Two-mode Dicke model of 20 + 1 qubits with a direct dipole coupling

Qubits with Pauli matrices X, Y, Z form groups of N = 20 and 1, and Σₛ sums over group s. They couple to two untruncated modes through q = a + a†, q′ = b + b† and yₛ = ΣₛXᵢ/√Nₛ. In units of a's quantum,
H = a†a + 2.25b†b + 0.75Σ₁Zᵢ + 2Σ₂Zᵢ + 0.25qy₁ + 0.25qy₂ − 0.25q′y₁ + 0.25q′y₂ − 0.1y₁y₂.
Enclose the ground energy E over all spin sectors, and ⟨q²⟩.

Bounds and percentage ranges are rounded outwards (lower ends down, upper ends up), and product states' energies are rounded up. Gaps and percentage errors come from the printed numbers.

With |A|² = A†A, a†a = |a − a†|²/4 + q²/4 − 1/2, so the commuting coordinates x = (q, q′, y₁, y₂) have the potential xᵀKx/4, with K = [1, 0, 0.5, 0.5; 0, 2.25, −0.5, 0.5; 0.5, −0.5, 0, −0.2; 0.5, 0.5, −0.2, 0]. The qubits' splittings are Δ = 1.5, 4. If each group were an oscillator (Holstein–Primakoff), the squared frequencies would be the eigenvalues of diag(1, 2.25, 1.5, 4)(K + diag(0, 0, 1.5, 4)), so z⁴ − 24.3125z³ + 146.994375z² − 273.0684375z + 122.394375 = 0 and z ≈ 0.655, 2.24, 5.13, 16.3. The unrounded roots estimate E as (Σ√z − 8.75)/2 − 17 ≈ −17.071996. A product state with ⟨X⟩ = 0, 0, and each mode in its best Gaussian state, gives E ≤ −17.00000. Ritz's method on 15872 permutation-symmetric states about it gives E ≤ −17.07133, a gain of C ≈ 0.0713.

From below, subtract |A|²/4 for one operator A on each mode and each qubit, as if the ground state were a Gaussian in x.
For a: A = (a − a†) + 0.941q + 0.003q′ + 0.216y₁ + 0.104y₂. Its commutator leaves (0.941 − 1)/2 = −0.0295.
For b: A = 1.5(b − b†) + 0.005q + 1.482q′ − 0.2y₁ + 0.119y₂. Its commutator leaves (2.223 − 2.25)/2 = −0.0135.
For a qubit of group 1: A = −icY + 1.228(X − y₁/√20) + (0.263q − 0.163q′ + 1.189y₁ − 0.045y₂)/√20. Its own X has the weight 1.228 + (1.189 − 1.228)/20 = 1.22605, so c = 1.5/1.22605 ≈ 1.2234411 makes the commutator supply 0.75Z. In the sum over the group, Σ(X − y/√N)² = N − y² and its cross terms cancel, so the group costs 20(c² + 1.228²)/4 ≤ 15.02397.
For the single qubit: A = −icY + 0.205q + 0.157q′ − 0.072y₁ + 2.01y₂, with c = 4/2.01. Adding 2.018²(y₂² − 1)/4 = 0 makes its cost (c² + 2.018²)/4 ≤ 2.00816.
Let W's rows be the linear forms in x that end each A. What is left of K is
K + diag(0, 0, 1.228², 2.018²) − WᵀW = [0.0033, 0.000451, −0.000203, 0.001326; 0.000451, 0.002449, 0.000863, 0.000425; −0.000203, 0.000863, 0.002423, −0.000439; 0.001326, 0.000425, −0.000439, 0.005222].
That is positive semidefinite, with the nonzero pivots 0.0033, 0.0024, 0.0021, 0.0046, so E ≥ −0.0295 − 0.0135 − 15.02397 − 2.00816 = −17.07513.

With more digits, and with parts of W left out:
restriction | lower bound | gap/C | time
no x in the modes' A (adiabatic) | −18.627 | 22 | 20 ms
W diagonal | −17.848 | 11 | 20 ms
no q or q′ in the qubits' A | −17.193 | 1.7 | 20 ms
no y in the modes' A | −17.124 | 0.74 | 20 ms
no restriction | −17.07160 | 0.0038 | 20 ms
The oscillator estimate is too low by 0.55% to 0.94% of C.

Re-optimized squares give H + 0.01q² ≥ −17.06041 and H − 0.01q² ≥ −17.08309. Subtracting E ≤ −17.07133 and dividing shows 1.092 ≤ ⟨q²⟩ ≤ 1.176 in the ground state, where a's vacuum has 1.

With one thing changed, and C taken afresh in each row:
change | product state's ⟨X⟩ | its energy | oscillator estimate | E | gap/C
mode–qubit couplings × 0.25 | 0, 0 | −17.0000000 | −17.0059213 | [−17.0059174, −17.0059133] | 6.9e-4
× 0.5 | 0, 0 | −17.000000 | −17.018424 | [−17.018395, −17.018374] | 0.0011
× 0.75 | 0, 0 | −17.000000 | −17.040000 | [−17.039875, −17.039792] | 0.0021
× 1.5 | 0, 0 | −17.0000 | −17.1807 | [−17.1778, −17.1758] | 0.011
× 2 | 0.396, 0.443 | −17.066 | unstable | [−17.478, −17.426] | 0.14
each N × 4 | 0, 0 | −68.000000 | −68.071996 | [−68.071896, −68.071825] | 9.9e-4
each N × 20 | 0, 0 | −340.000000 | −340.071996 | [−340.071977, −340.071961] | 2.2e-4